Binary alloy on the simple cubic lattice, with V₁, V₂, V₃ and W

The infinite simple cubic lattice consists of the integer points (x, y, z), with metric R² = x² + y² + z². Each site has an occupation n = 0 or 1, and H = Σ V nᵢnⱼ + Σ W nᵢnⱼnₖ, counting each pair once, with couplings labelled by symmetry class. A solute atom has n = 1, and a host atom n = 0. W acts on every image of the right triangle (0,0,0), (1,0,0), (0,1,0) (12 per site).

class | R² | example | pairs per site
1 | 1 | (0,0,0) to (1,0,0) | 3
2 | 2 | (0,0,0) to (1,1,0) | 6
3 | 3 | (0,0,0) to (1,1,1) | 4

Bound the least energy per site E₀ at each concentration θ from 0 to 1, for (V₁, V₂, V₃, W) = (12, 9, 2, −3), (5, 3, 1, −1) and (−3, −1, 1, 1).

With spatial averages θ = ⟨n⟩, P = ⟨nᵢnⱼ⟩ and T = ⟨nᵢnⱼnₖ⟩, the energy per site is E = 3V₁P₁ + 6V₂P₂ + 4V₃P₃ + 12WT. An inequality that holds in every state of a small cluster can be averaged over all the cluster's symmetry images. That makes it a linear constraint on these moments in any configuration, periodic or not. Below, a, b, c, … are the values on a cluster's sites, in order, and brackets give the classes of their pairs. Coexisting domains of two structures attain the chord between their points (θ, E). Kanamori's method proves a chord to be E₀ by writing E minus the chord as a sum of nonnegative terms.

For (12, 9, 2, −3), E = 36P₁ + 54P₂ + 8P₃ − 36T. A search of periodic cells suggests these structures, with moments (θ, P₁, P₂, P₃, T):
I: the pure host; (0, 0, 0, 0, 0); E = 0
II: solute atoms only at (0,0,0), with periods (2,0,0), (0,2,0), (0,0,2) (8-site cell, space group Pm-3m); (1/8, 0, 0, 0, 0); E = 0
III: solute atoms only at (0,0,0), with periods (1,1,1), (1,−1,1), (−1,1,1) (4-site cell, space group Im-3m); (1/4, 0, 0, 1/4, 0); E = 2
IV: solute atoms only where z ≡ 0 mod 2 (2-site cell, space group P4/mmm); (1/2, 1/3, 1/6, 0, 1/6); E = 15
V: host atoms only at (0,0,0), with periods (1,0,0), (0,2,0), (0,0,2) (4-site cell, space group P4/mmm); (3/4, 7/12, 1/2, 1/2, 5/12); E = 37
VI: the pure solute; (1, 1, 1, 1, 1); E = 62

On the right triangle a (0,0,0), b (1,0,0), c (0,1,0) [bc in class 2; abc in T], L₁ = ⟨bc(1−a)⟩ = P₂ − T ≥ 0.
Chord I–II is exact, as E = 36L₁ + 36P₁ + 18P₂ + 8P₃ ≥ 0.
On the right triangle a (0,0,0), b (1,0,0), c (0,1,0) [ab, ac in class 1; abc in T], ⟨ab(1−c) + ac(1−b)⟩ = 2P₁ − 2T, so L₂ = P₁ − T ≥ 0.
On the cube a (0,0,0), b (1,0,0), c (0,1,0), d (1,1,0), e (0,0,1), f (1,0,1), g (0,1,1), k (1,1,1) [ab, ac, ae, bd, bf, cd, cg, dk, ef, eg, fk, gk in class 1; ad, af, ag, bc, be, bk, ce, ck, df, dg, ek, fg in 2; ak, bg, cf, de in 3], the integer N = a+b+c+d+e+f+g+k has ⟨N⟩ = 8θ and ⟨N²⟩ = 8θ + 24P₁ + 24P₂ + 8P₃, so (N−1)(N−2) ≥ 0 gives L₃ = 1 − 8θ + 12P₁ + 12P₂ + 4P₃ ≥ 0.
Chord II–III is exact, as E − (16θ − 2) = 30L₁ + 6L₂ + 2L₃ + 6P₁ ≥ 0.
On the tetrahedron a (0,0,0), b (1,0,0), c (0,1,0), d (0,0,1) [ab, ac, ad in 1; bc, bd, cd in 2; abc, abd, acd in T], L₄ = ⟨bcd(1−a) + (1−a)(1−b)(1−c)(1−d)⟩ = 1 − 4θ + 3P₁ + 3P₂ − 3T ≥ 0.
On a (0,0,0), b (1,0,0), c (0,1,0), d (0,0,1), e (1,1,1), add these lines, whose means follow the arrows:
  −(a + b + c + d + e) → −5θ
  ab + ac + ad → 3P₁
  bc + bd + be + cd + ce + de → 6P₂
  ae → P₃
  −(abc + abd + acd) → −3T
Over 2⁵ states the least sum is −1, so L₅ = 1 − 5θ + 3P₁ + 6P₂ + P₃ − 3T ≥ 0.
On a (0,0,0), b (1,0,0), c (0,1,0), d (1,1,0), e (0,0,1), add:
  −(a + b + c + d + e) → −5θ
  ab + ac + ae + bd + cd → 5P₁
  ad + bc + be + ce → 4P₂
  de → P₃
  −(abd + abe + acd + ace + bcd) → −5T
Over 2⁵ states the least sum is −1, so L₆ = 1 − 5θ + 5P₁ + 4P₂ + P₃ − 5T ≥ 0.
Chord III–IV is exact, as E − (52θ − 11) = 3L₄ + (13/2)L₅ + (3/2)L₆ ≥ 0.
On (0,0,0), (1,1,1) [in class 3], L₇ = ⟨(1−a)(1−b)⟩ = 1 − 2θ + P₃ ≥ 0.
On the regular tetrahedron a (0,0,0), b (1,1,0), c (1,0,1), d (0,1,1) [all pairs in class 2], N = a+b+c+d has ⟨N⟩ = 4θ and ⟨N²⟩ = 4θ + 12P₂, so (N−2)(N−3) ≥ 0 gives L₈ = 3 − 8θ + 6P₂ ≥ 0.
Chord IV–V is exact, as E − (88θ − 29) = 12L₄ + 8L₇ + 3L₈ ≥ 0.
On (0,0,0), (1,1,0) [in class 2], L₉ = ⟨(1−a)(1−b)⟩ = 1 − 2θ + P₂ ≥ 0.
Chord V–VI is exact, as E − (100θ − 38) = 12L₄ + 8L₇ + 18L₉ ≥ 0.

The formation energies E − 62θ are −31/4 (II), −27/2 (III), −16 (IV) and −19/2 (V). A linear program at fixed θ also bounds E₀, starting from the range that the one-site moment leaves each term alone (Fréchet's inequalities). The table gives its bound at the θ of II, III, IV and V as larger clusters are admitted, and the worst gap there, relative to the 5 by which IV beats a random arrangement with the same θ, which has E = 20.

θ | 1/8 | 1/4 | 1/2 | 3/4 | gap
each term alone (Fréchet) | −9/2 | −9 | −18 | 22 | 660%
plus L on ≤ 3 sites | 0 | 0 | 0 | 31 | 300%
plus L on ≤ 4 sites | 0 | 0 | 15 | 37 | 40%
plus L on ≤ 5 sites | 0 | 2 | 15 | 37 | 0
plus L on ≤ 8 sites | 0 | 2 | 15 | 37 | 0

For (5, 3, 1, −1), E = 15P₁ + 18P₂ + 4P₃ − 12T. The candidates are:
I: θ = 0, E = 0
II: θ = 1/8, E = 0
III: θ = 1/4, E = 1
IV: θ = 1/2, E = 6
VII: host atoms only at (0,0,0), (1,0,0), (0,1,0), with periods (2,0,0), (0,2,0), (0,0,2) (8-site cell, space group P4/mmm); (5/8, 5/12, 1/3, 1/4, 1/4); E = 41/4
V: θ = 3/4, E = 59/4
VI: θ = 1, E = 25

Chord I–II is exact, as E = 12L₁ + 15P₁ + 6P₂ + 4P₃ ≥ 0.
On the cube a (0,0,0), b (1,0,0), c (0,1,0), d (1,1,0), e (0,0,1), f (1,0,1), g (0,1,1), k (1,1,1), add:
  −4(a + b + c + d + e + f + g + k) → −32θ
  4(ab + ac + ae + bd + bf + cd + cg + dk + ef + eg + fk + gk) → 48P₁
  4(ad + af + ag + bc + be + bk + ce + ck + df + dg + ek + fg) → 48P₂
  4(ak + bg + cf + de) → 16P₃
  −3(abc + abd + abe + abf + acd + ace + acg + aef + aeg + bcd + bdf + bdk + bef + bfk + cdg + cdk + ceg + cgk + dfk + dgk + efg + efk + egk + fgk) → −72T
Over 2⁸ states the least sum is −4, so L₁₀ = 1 − 8θ + 12P₁ + 12P₂ + 4P₃ − 18T ≥ 0.
Chord II–III is exact, as E − (8θ − 1) = 6L₁ + 3L₂ + (5/6)L₃ + (1/6)L₁₀ ≥ 0.
On a (0,0,0), b (1,0,0), c (0,1,0), d (1,1,0), e (0,0,1), f (1,0,1), g (0,1,1), add:
  −2(b + c + d + e + f + g) − 3a → −15θ
  2(ab + ac + ae) + bd + bf + cd + cg + ef + eg → 12P₁
  2(ad + af + ag) + bc + be + ce + df + dg + fg → 12P₂
  bg + cf + de → 3P₃
  −(abc + abd + abe + abf + acd + ace + acg + aef + aeg) → −9T
Over 2⁷ states the least sum is −3, so L₁₁ = 1 − 5θ + 4P₁ + 4P₂ + P₃ − 3T ≥ 0.
Chord III–IV is exact, as E − (20θ − 4) = L₅ + 3L₁₁ ≥ 0.
On the rectangle a (0,0,0), b (1,1,0), c (0,0,1), d (1,1,1) [ac, bd in 1; ab, cd in 2; ad, bc in 3], N = a+b+c+d has ⟨N⟩ = 4θ and ⟨N²⟩ = 4θ + 4P₁ + 4P₂ + 4P₃, so (N−2)(N−3) ≥ 0 gives L₁₂ = 3 − 8θ + 2P₁ + 2P₂ + 2P₃ ≥ 0.
Chord IV–VII is exact, as E − (34θ − 11) = 4L₄ + L₇ + (1/2)L₈ + (3/2)L₁₂ ≥ 0.
On the sites of L₆, add:
  −2(a + b + c + d + e) → −10θ
  2(ab + ac) + ae + bd + cd → 7P₁
  ad + bc + be + ce → 4P₂
  de → P₃
  −(abc + abd + abe + acd + ace) → −5T
Over 2⁵ states the least sum is −3, so L₁₃ = 3 − 10θ + 7P₁ + 4P₂ + P₃ − 5T ≥ 0.
Chord VII–V is exact, as E − (36θ − 49/4) = (3/2)L₄ + (5/2)L₇ + (5/4)L₈ + (3/2)L₁₃ ≥ 0.
Chord V–VI is exact, as E − (41θ − 16) = (3/2)L₄ + (5/2)L₇ + (15/2)L₉ + (3/2)L₁₃ ≥ 0.
The formation energies E − 25θ are −25/8 (II), −21/4 (III), −13/2 (IV), −43/8 (VII) and −4 (V).

For (−3, −1, 1, 1), E = −9P₁ − 6P₂ + 4P₃ + 12T. The candidates are:
I: θ = 0, E = 0
VIII: solute atoms only where x + y + z ≡ 0 mod 2 (2-site cell, rock-salt order); (1/2, 0, 1/2, 0, 0); E = −3
IX: host atoms only at (0,0,0), (1,1,0), (1,0,1), with periods (2,0,0), (0,2,0), (0,0,2) (8-site cell, space group Pm-3m); (5/8, 1/4, 1/2, 1/4, 1/8); E = −11/4
X: host atoms only where 2x + 2y + z ≡ 0 mod 4 (4-site cell, space group I4/mmm); (3/4, 1/2, 7/12, 1/2, 1/3); E = −2
XI: host atoms only at (0,0,0), with periods (2,0,0), (0,2,0), (0,0,2) (8-site cell, space group Pm-3m); (7/8, 3/4, 3/4, 3/4, 5/8); E = −3/4
VI: θ = 1, E = 1

On (0,0,0), (1,0,0), (0,1,0) [ab, ac in 1; bc in 2; abc in T], ⟨b(1−a)(1−c) + c(1−a)(1−b)⟩ = 2θ − 2P₁ − 2P₂ + 2T, so L₁₄ = θ − P₁ − P₂ + T ≥ 0.
On the square a (0,0,0), b (1,0,0), c (0,1,0), d (1,1,0), add:
  a + b + c + d → 4θ
  −2(ab + ac + bd + cd) → −8P₁
  −2(ad + bc) → −4P₂
  3(abc + abd + acd + bcd) → 12T
Over 2⁴ states the least sum is 0, so L₁₅ = θ − 2P₁ − P₂ + 3T ≥ 0.
Chord I–VIII is exact, as E + 6θ = 3L₁₄ + 3L₁₅ + 4P₃ ≥ 0.
Chord VIII–IX is exact, as E − (2θ − 4) = 4L₇ + 3L₁₄ + 3L₁₅ ≥ 0.
On (0,0,0), (1,0,0) [in class 1], L₁₆ = ⟨(1−a)(1−b)⟩ = 1 − 2θ + P₁ ≥ 0.
On the sites of L₁₀, add:
  7(a + b + c + d + e + f + g + k) → 56θ
  −9(ab + ac + ae + bd + bf + cd + cg + dk + ef + eg + fk + gk) → −108P₁
  −4(ad + af + ag + bc + be + bk + ce + ck + df + dg + ek + fg) → −48P₂
  4(ak + bg + cf + de) → 16P₃
  4(abc + abd + abe + abf + acd + ace + acg + aef + aeg + bcd + bdf + bdk + bef + bfk + cdg + cdk + ceg + cgk + dfk + dgk + efg + efk + egk + fgk) → 96T
Over 2⁸ states the least sum is 0, so L₁₇ = 14θ − 27P₁ − 12P₂ + 4P₃ + 24T ≥ 0.
Chord IX–X is exact, as E − (6θ − 13/2) = 2L₇ + (9/2)L₁₆ + (1/2)L₁₇ ≥ 0.
On the sites of L₁₀, add:
  3(a + b + c + d + e + f + g + k) → 24θ
  −8(ab + ac + ae + bd + bf + cd + cg + dk + ef + eg + fk + gk) → −96P₁
  −2(ad + af + ag + bc + be + bk + ce + ck + df + dg + ek + fg) → −24P₂
  4(ak + bg + cf + de) → 16P₃
  3(abc + abd + abe + abf + acd + ace + acg + aef + aeg + bcd + bdf + bdk + bef + bfk + cdg + cdk + ceg + cgk + dfk + dgk + efg + efk + egk + fgk) → 72T
Over 2⁸ states the least sum is −12, so L₁₈ = 3 + 6θ − 24P₁ − 6P₂ + 4P₃ + 18T ≥ 0.
Chord X–XI is exact, as E − (10θ − 19/2) = 2L₇ + 3L₁₄ + 6L₁₆ + (1/2)L₁₈ ≥ 0.
Chord XI–VI is exact, as E − (14θ − 13) = 4L₇ + 6L₉ + 12L₁₄ + 3L₁₆ ≥ 0.
The formation energies E − θ are −7/2 (VIII), −27/8 (IX), −11/4 (X) and −13/8 (XI). At θ = 1/2 the linear program's bound, with Fréchet's inequalities always kept, drops from −3 to −34/11 without L₁₄ and −16/5 without L₁₅. No other single L matters there.

The searches whose results were kept took 3 s.